Ground-state bootstrap of a triangle of double wells with a tail

On the whole of ℝ⁴, with ħ = 1, H = ½(p_x² + p_y² + p_z² + p_w²) + V and
  V = −2(x² + y² + z² + w²) + (x⁴ + y⁴ + z⁴ + w⁴) + 3[(x² − y²)² + (x² − z²)² + (y² − z²)² + (z² − w²)²].
Bound the ground energy E₀ on both sides.

Bounds, including derived ones, are rounded outwards (lower ones down, upper ones up). Widths and growth factors come from the printed numbers, and keep two significant digits.

Expanded, V = 7x⁴ − 6x²y² − 6x²z² + 7y⁴ − 6y²z² + 10z⁴ − 6z²w² + 4w⁴ − 2x² − 2y² − 2z² − 2w². The ground state is invariant under w → −w, z → −z, y → −y, x → −x and (x, y) → (y, x). The partial derivatives of V are
  V_x = 28x³ − 12xy² − 12xz² − 4x
  V_y = −12x²y + 28y³ − 12yz² − 4y
  V_z = −12x²z − 12y²z + 40z³ − 12zw² − 4z
  V_w = −12z²w + 16w³ − 4w
Stationarity, ⟨[H, O]⟩ = 0, gives
  O = xp_x: ⟨p_x²⟩ = 28⟨x⁴⟩ − 12⟨x²y²⟩ − 12⟨x²z²⟩ − 4⟨x²⟩
  O = zp_z: ⟨p_z²⟩ = −12⟨x²z²⟩ − 12⟨y²z²⟩ + 40⟨z⁴⟩ − 12⟨z²w²⟩ − 4⟨z²⟩
  O = wp_w: ⟨p_w²⟩ = −12⟨z²w²⟩ + 16⟨w⁴⟩ − 4⟨w²⟩
So E₀ = ⟨ε⟩, with ε = 21x⁴ − 18x²y² − 18x²z² + 21y⁴ − 18y²z² + 30z⁴ − 18z²w² + 12w⁴ − 4x² − 4y² − 4z² − 4w².

Every state has ⟨O†O⟩ ≥ 0, and the ground state also has ⟨O†[H, O]⟩ ≥ 0, as O cannot lower its energy. For O = ∂_x + W, with a polynomial W, these are ⟨P⟩ ≥ 0 and ⟨N⟩ ≥ 0, where
  P = xV_x + W² − W_x, N = ½V_xx − 2WV_x + 0.5|∇W|², and likewise in the other variables.

From below:
  O = ∂_x + 0.5x: P₁ = 28x⁴ − 12x²y² − 12x²z² − 3.75x² − 0.5
  O = ∂_y + 0.5y: P₂ = −12x²y² + 28y⁴ − 12y²z² − 3.75y² − 0.5
  O = ∂_z + 0.5z: P₃ = −12x²z² − 12y²z² + 40z⁴ − 12z²w² − 3.75z² − 0.5
  O = ∂_w + 0.5w: P₄ = −12z²w² + 16w⁴ − 3.75w² − 0.5
  ε − 0.5P₁ − 0.5P₂ − 0.5P₃ − 0.5P₄ = 7x⁴ − 6x²y² − 6x²z² + 7y⁴ − 6y²z² + 10z⁴ − 6z²w² + 4w⁴ − 2.125x² − 2.125y² − 2.125z² − 2.125w² + 1
This equals −3.7 + vᵀGv, where the positive pivots of G's Gaussian elimination show that it is a sum of squares:
  v = (w², z², y², x², 1), G = [4, −3, 0, 0, −1.0625; −3, 10, −3, −3, −1.0625; 0, −3, 7, −3, −1.0625; 0, −3, −3, 7, −1.0625; −1.0625, −1.0625, −1.0625, −1.0625, 4.7], pivots ≈ 4.0, 7.8, 5.8, 2.9, 0.18
Hence E₀ ≥ −3.7.

From above:
  O = ∂_x + 9.9x: N₅ = −554.4x⁴ + 237.6x²y² + 237.6x²z² + 121.2x² − 6y² − 6z² + 47.005
  O = ∂_y + 9.9y: N₆ = 237.6x²y² − 554.4y⁴ + 237.6y²z² − 6x² + 121.2y² − 6z² + 47.005
  O = ∂_z + 12z: N₇ = 288x²z² + 288y²z² − 960z⁴ + 288z²w² − 6x² − 6y² + 156z² − 6w² + 70
  O = ∂_w + 7.4w: N₈ = 177.6z²w² − 236.8w⁴ − 6z² + 83.2w² + 25.38
  −ε − 0.039N₅ − 0.039N₆ − 0.032N₇ − 0.052N₈ = 0.6216x⁴ − 0.5328x²y² − 0.4824x²z² + 0.6216y⁴ − 0.4824y²z² + 0.72z⁴ − 0.4512z²w² + 0.3136w⁴ − 0.3008x² − 0.3008y² − 0.212z² − 0.1344w² − 7.22615
This equals −8.1 + vᵀGv:
  v = (w², z², y², x², 1), G = [0.3136, −0.2256, 0, 0, −0.0672; −0.2256, 0.72, −0.2412, −0.2412, −0.106; 0, −0.2412, 0.6216, −0.2664, −0.1504; 0, −0.2412, −0.2664, 0.6216, −0.1504; −0.0672, −0.106, −0.1504, −0.1504, 0.87385], pivots ≈ 0.31, 0.56, 0.52, 0.25, 0.17
Hence E₀ ≤ 8.1.

Give weight 1 to x, y, z and w and weight 2 to each momentum. Both conditions, for all O up to a total weight, and stationarity, for products of two such O, form a semidefinite program in the moments. Its least and greatest ⟨H⟩ bound E₀, and its duals are checked exactly. The width between the bounds is relative to the zero-point energy, E₀ − min V ≈ 6.79.

constraints | free moments | lower | upper | width | seconds
⟨V⟩ with position moments only | 10 | −4.0001 | none | — | 0.07
weight 2, without ⟨O†[H, O]⟩ ≥ 0 | 10 | −3.52 | none | — | 0.1
weight 2 (19 operators) | 10 | −3.52 | 7.90 | 1.7 | 0.2
weight 3 (55 operators) | 27 | 2.66 | 4.71 | 0.30 | 0.6
weight 4 (140 operators) | 60 | 2.7868 | 2.98 | 0.028 | 2
weight 5 (316 operators) | 127 | 2.79273 | 2.7973 | 6.7×10⁻⁴ | 15
weight 6 (660 operators) | 245 | 2.793088 | 2.793161 | 1.1×10⁻⁵ | 160

Trial states give E₀ ≤ 2.863 (Hartree product) and E₀ ≤ 2.793105 (26 oscillator states a variable). The bootstrap's upper bound passes the first at weight 5.

With constraints left out at weight 4, each bound's distance from the opposite end of the best interval, [2.793088, 2.793105], grows by the factor in brackets:

restriction | lower | upper
no product of two momenta | 2.769 (×3.8) | 3.41 (×3.3)
no O above weight 2 mixes three variables | 2.7865 (×1.0) | 3.00 (×1.1)
⟨O†O⟩ only without momenta | −1.33 (×650) | 5.67 (×15)
no O of weight 4 acts on x or y | 2.707 (×14) | 4.16 (×7.3)
no O of weight 4 acts on w | 2.753 (×6.4) | 3.48 (×3.7)

The same constraints bound other means. The further columns are uncertified.

mean of | certified at weight 4 | a loose optimum at weight 2, without ⟨O†[H, O]⟩ ≥ 0 | Hartree product state
x² | [0.218, 0.240] | 1.06 | 0.22
z² | [0.201, 0.229] | 1.06 | 0.20
w² | [0.265, 0.288] | 1.06 | 0.27
x²y² | [0.053, 0.073] | 1.12 | 0.047
z²w² | [0.060, 0.081] | 1.12 | 0.053
y²w² | [0.058, 0.076] | 1.12 | 0.058
x⁴ | [0.120, 0.142] | 1.12 | 0.12
p_x² | [1.25, 1.36] | 0.24 | 1.28

The covariance of x² and y² is in [−0.005, 0.026], which leaves its sign open. The variance of w is at least 0.265, so the dipole sum rule makes its polarizability at least 4 × 0.265² ≥ 0.280. The harmonic approximation min V + ½Σω, with min V ≈ −4 and ω ≈ 2.83, 5.66, 8.94, 10.20, gives 9.815, which is provably too high.